Charge transfer with four strictly correlated electrons on 11 sites of a triangular lattice

A finite lattice model has four electrons, at most one per site. Along two unit vectors at 60°, the sites are A (1,0), B (2,0), C (0,1), D (6,0), E (7,0), F (8,0), G (6,1), H (7,1), J (8,1), K (6,2), L (7,2):

   A B       D E F
  C           G H J
               K L

The gate-screened pair energy 200(1/r − 1/√(r² + 9)) is rounded to w = 137, 58, 45, 26, 10, 7, 6, 5, 4, 4, 3, 3, 2, 2, 2, 2 at squared distances r² = 1, 3, 4, 7, 16, 21, 25, 28, 31, 36, 39, 43, 49, 52, 57, 64. For 0 ≤ x ≤ 0.8 the mean occupations are ρ = A 0.8 − x, B 1 − x, C 0.6, D 0.3, E 0.2, F 0.2, G 0.3, H 0.1 + x, J 0.1 + x, K 0.2, L 0.2. A plan is a mixture of configurations (lists of occupied sites) with these means, and V(x) is the least mean repulsion of any plan.

The pair energies are
    B   C  D   E   F   G   H   J   K   L
A 137 137  6   4   2   4   3   2   3   2
B      58 10   6   4   7   4   3   5   3
C          4   3   2   4   2   2   3   2
D            137  45 137  58  26  45  26
E                137 137 137  58  58  45
F                     58 137 137  45  58
G                        137  45 137  58
H                            137 137 137
J                                 58 137
K                                    137

Lower bounds. For a potential u on the sites, let c be the least of repulsion minus summed u over the 330 configurations. Averaging over a plan gives V(x) ≥ c + Σ u_i ρ_i(x), a line of slope u_H + u_J − u_A − u_B. Each u below is optimal at the stated x, and a configuration that attains c is in brackets.
1. At x = 0, u = (230, 156, 149, 19, 31, 14, 33, 27, 0, 17, 0) has c = 345 − 566 = −221 (ABCE) and Σuρ = 460.1 − 359x, so V ≥ 239.1 − 359x.
2. At x = 0.8, u = (1, 6, 0, 123, 233, 263, 221, 389, 324, 232, 292) has c = 183 − 790 = −607 (AEJK) and Σuρ = 385.3 + 706x, so V ≥ −221.7 + 706x.
3. Lines 1 and 2 cross at x ≈ 0.43, where u = (2, 7, 0, 30, 73, 73, 106, 193, 100, 102, 95) has c = 140 − 234 = −94 (ADJK) and Σuρ = 147.3 + 284x, so V ≥ 53.3 + 284x.
4. Lines 1 and 3 cross at x ≈ 0.29, where u = (148, 74, 69, 0, 62, 71, 51, 138, 70, 48, 57) has c = 196 − 341 = −145 (ABFK) and Σuρ = 317.5 − 14x, so V ≥ 172.5 − 14x.
5. Lines 2 and 3 cross at x ≈ 0.65, where u = (1, 6, 0, 29, 127, 138, 127, 283, 150, 138, 149) has c = 183 − 416 = −233 (AEJK) and Σuρ = 207.3 + 426x, so V ≥ −25.7 + 426x.
6. Lines 1 and 4 cross at x ≈ 0.19, where u = (221, 147, 142, 16, 30, 14, 32, 33, 0, 16, 0) has c = 341 − 543 = −202 (ABCH) and Σuρ = 438.7 − 335x, so V ≥ 236.7 − 335x.
7. Lines 3 and 5 cross at x ≈ 0.56, where u = (1, 6, 0, 29, 125, 122, 127, 267, 121, 124, 120) has c = 183 − 371 = −188 (AEJK) and Σuρ = 190.6 + 381x, so V ≥ 2.6 + 381x.
8. Lines 1 and 6 cross at x = 0.1, where u = (222, 148, 142, 17, 31, 14, 32, 33, 0, 16, 0) has c = 341 − 545 = −204 (ABCH) and Σuρ = 441 − 337x, so V ≥ 237 − 337x.
9. Lines 3 and 7 cross at x ≈ 0.52, where u = (3, 8, 0, 31, 105, 101, 107, 227, 101, 104, 101) has c = 232 − 362 = −130 (ADHJ) and Σuρ = 166.8 + 317x, so V ≥ 36.8 + 317x.
10. Lines 5 and 7 cross at x ≈ 0.63, where u = (1, 6, 0, 29, 126, 123, 127, 269, 122, 125, 122) has c = 183 − 374 = −191 (AEJK) and Σuρ = 191.9 + 384x, so V ≥ 0.9 + 384x.
11. Lines 1 and 8 cross at x ≈ 0.10, where u = (229, 155, 149, 18, 31, 14, 33, 27, 0, 17, 0) has c = 345 − 564 = −219 (ABCE) and Σuρ = 458 − 357x, so V ≥ 239 − 357x.
12. Lines 7 and 9 cross at x ≈ 0.53, where u = (3, 8, 0, 31, 125, 122, 127, 267, 121, 124, 120) has c = 232 − 422 = −190 (ADHJ) and Σuρ = 194.8 + 377x, so V ≥ 4.8 + 377x.

Upper bounds. At both ends, and wherever the highest line changes, a plan attains it:
x = 0: 0.2 ABCG + 0.2 BCDL + 0.1 ABCE + 0.1 ABCH + 0.1 ABDJ + 0.1 ABEK + 0.1 ABFG + 0.1 ABFK costs 0.2·347 + 0.2·103 + 0.1·345 + 0.1·341 + 0.1·184 + 0.1·213 + 0.1·212 + 0.1·196 = 239.1.
Lines 1 and 11, x = 0.1/2 = 0.05: 0.2 BCDL + 0.15 ABCH + 0.15 ABEK + 0.15 ABFG + 0.1 ABCG + 0.05 ABCE + 0.05 ABFK + 0.05 ABGJ + 0.05 ACDJ + 0.05 BCDJ costs 0.2·103 + 0.15·341 + 0.15·213 + 0.15·212 + 0.1·347 + 0.05·345 + 0.05·196 + 0.05·198 + 0.05·177 + 0.05·103 = 221.15.
Lines 11 and 8, x = 2/20 = 0.1: 0.2 ABCH + 0.2 ABFG + 0.2 BCDL + 0.1 ABEK + 0.1 ABGJ + 0.1 ACDJ + 0.1 BCEK costs 0.2·341 + 0.2·212 + 0.2·103 + 0.1·213 + 0.1·198 + 0.1·177 + 0.1·133 = 203.3.
Lines 8 and 6, x = 0.3/2 = 0.15: 0.2 ABGJ + 0.15 ACDH + 0.1 ABCH + 0.1 ABFG + 0.1 ABFK + 0.1 BCDL + 0.1 BCEK + 0.1 BCEL + 0.05 BCDJ costs 0.2·198 + 0.15·210 + 0.1·341 + 0.1·212 + 0.1·196 + 0.1·103 + 0.1·133 + 0.1·117 + 0.05·103 = 186.45.
Lines 6 and 4, x = 64.2/321 = 0.2: 0.2 ABFK + 0.2 ABGJ + 0.2 ACDH + 0.2 BCEL + 0.1 BCDH + 0.1 BCGJ costs 0.2·196 + 0.2·198 + 0.2·210 + 0.2·117 + 0.1·136 + 0.1·119 = 169.7.
Lines 4 and 3, x = 119.2/298 = 0.4: 0.3 BCDH + 0.2 AEJK + 0.2 AFGL + 0.2 BCHJ + 0.1 BCGJ costs 0.3·136 + 0.2·183 + 0.2·182 + 0.2·206 + 0.1·119 = 166.9.
Lines 3 and 9, x = 16.5/33 = 0.5: 0.2 AFGL + 0.2 BCHJ + 0.2 CDHJ + 0.1 AEJK + 0.1 BCDH + 0.1 BCGH + 0.1 BEJK costs 0.2·182 + 0.2·206 + 0.2·229 + 0.1·183 + 0.1·136 + 0.1·212 + 0.1·188 = 195.3.
Lines 9 and 12, x = 32/60 = 8/15: 4/15 CDHJ + 0.2 AFGL + 1/6 BCHJ + 2/15 BEJK + 0.1 BCGH + 1/30 ADHJ + 1/30 AEJK + 1/30 BCEH + 1/30 BCHK costs (4/15)·229 + 0.2·182 + (1/6)·206 + (2/15)·188 + 0.1·212 + (1/30)·232 + (1/30)·183 + (1/30)·210 + (1/30)·209 = 3088/15.
Lines 12 and 7, x = 2.2/4 = 0.55: 0.3 CDHJ + 0.2 AFGL + 0.15 BCHJ + 0.15 BEJK + 0.05 AGHJ + 0.05 BCEH + 0.05 BCGH + 0.05 BCHK costs 0.3·229 + 0.2·182 + 0.15·206 + 0.15·188 + 0.05·328 + 0.05·210 + 0.05·212 + 0.05·209 = 212.15.
Lines 7 and 10, x = 1.7/3 = 17/30: 0.3 CDHJ + 0.2 AFGL + 2/15 BCHJ + 0.1 BEJK + 1/15 BCEH + 1/15 BCHK + 1/15 BGHJ + 1/30 AGHJ + 1/30 CEJK costs 0.3·229 + 0.2·182 + (2/15)·206 + 0.1·188 + (1/15)·210 + (1/15)·209 + (1/15)·333 + (1/30)·328 + (1/30)·182 = 218.5.
Lines 10 and 5, x = 26.6/42 = 19/30: 0.3 CDHJ + 1/6 BGHJ + 2/15 AFGL + 2/15 BCHJ + 1/15 BEJK + 1/15 CEHL + 1/15 CEJK + 1/30 AFHK + 1/30 CFHK costs 0.3·229 + (1/6)·333 + (2/15)·182 + (2/15)·206 + (1/15)·188 + (1/15)·326 + (1/15)·182 + (1/30)·327 + (1/30)·326 = 244.1.
Lines 5 and 2, x = 196/280 = 0.7: 0.3 CDHJ + 0.2 BFHL + 0.2 CEJK + 0.1 AGHJ + 0.1 BGHJ + 0.1 CGHJ costs 0.3·229 + 0.2·343 + 0.2·182 + 0.1·328 + 0.1·333 + 0.1·327 = 272.5.
x = 0.8: 0.2 CDHJ + 0.2 CEHJ + 0.2 CGHJ + 0.1 BFHL + 0.1 BHJK + 0.1 DHJK + 0.1 FGJL costs 0.2·229 + 0.2·339 + 0.2·327 + 0.1·343 + 0.1·344 + 0.1·461 + 0.1·493 = 343.1.
Mixing neighbouring plans attains it in between, so V is exact throughout. Its greatest sag below its end-to-end chord is 124.2, and relative to that the largest gap was 74% with 2 lines, 27% with 3, 11% with 4, 2.6% with 5 or 6, 0.60% with 7 or 8, 0.15% with 9, 0.073% with 10 and 0.050% with 11.

At a kink two potentials are optimal, so their difference stops a combination of counts n from fluctuating:
x | slope | in every optimal plan
0.05 | −359 → −357 | n(ABD) = 2
0.1 | −357 → −337 | 6n(H) − n(DGK) − 7n(ABC) = −15, and also n(DGHK) = 1
0.15 | −337 → −335 | n(ABDE) = 2
0.2 | −335 → −14 | 178n(H) + 143n(J) + 130n(FL) + 105n(EK) + 92n(G) + 57n(D) = 235, and also n(ABC) = 2
0.4 | −14 → 284 | 25n(GH) + 24n(K) + 8n(L) − 19n(E) − 28n(F) − 97n(B) − 99n(C) − 176n(A) = −171, and also n(AB) = 1
0.5 | 284 → 317 | 33n(H) + 31n(E) + 27n(F) + 5n(L) + n(K) − n(C) = 32, and also n(EFH) = 1
8/15 | 317 → 377 | 40n(H) + 21n(F) + 20n(EGJK) + 19n(L) = 60
0.55 | 377 → 381 | n(ABD) = 1
17/30 | 381 → 384 | 2n(HL) + n(EFJK) = 3
19/30 | 384 → 426 | 28n(J) + 27n(L) + 15n(F) + 14n(H) + 13n(K) + n(E) = 42
0.7 | 426 → 706 | 174n(J) + 143n(L) + 125n(F) + 106n(EH) + 94n(DGK) = 374, and also n(EH) = 1
For any bias b between −335 and −14, V(x) − bx is least at x = 0.2.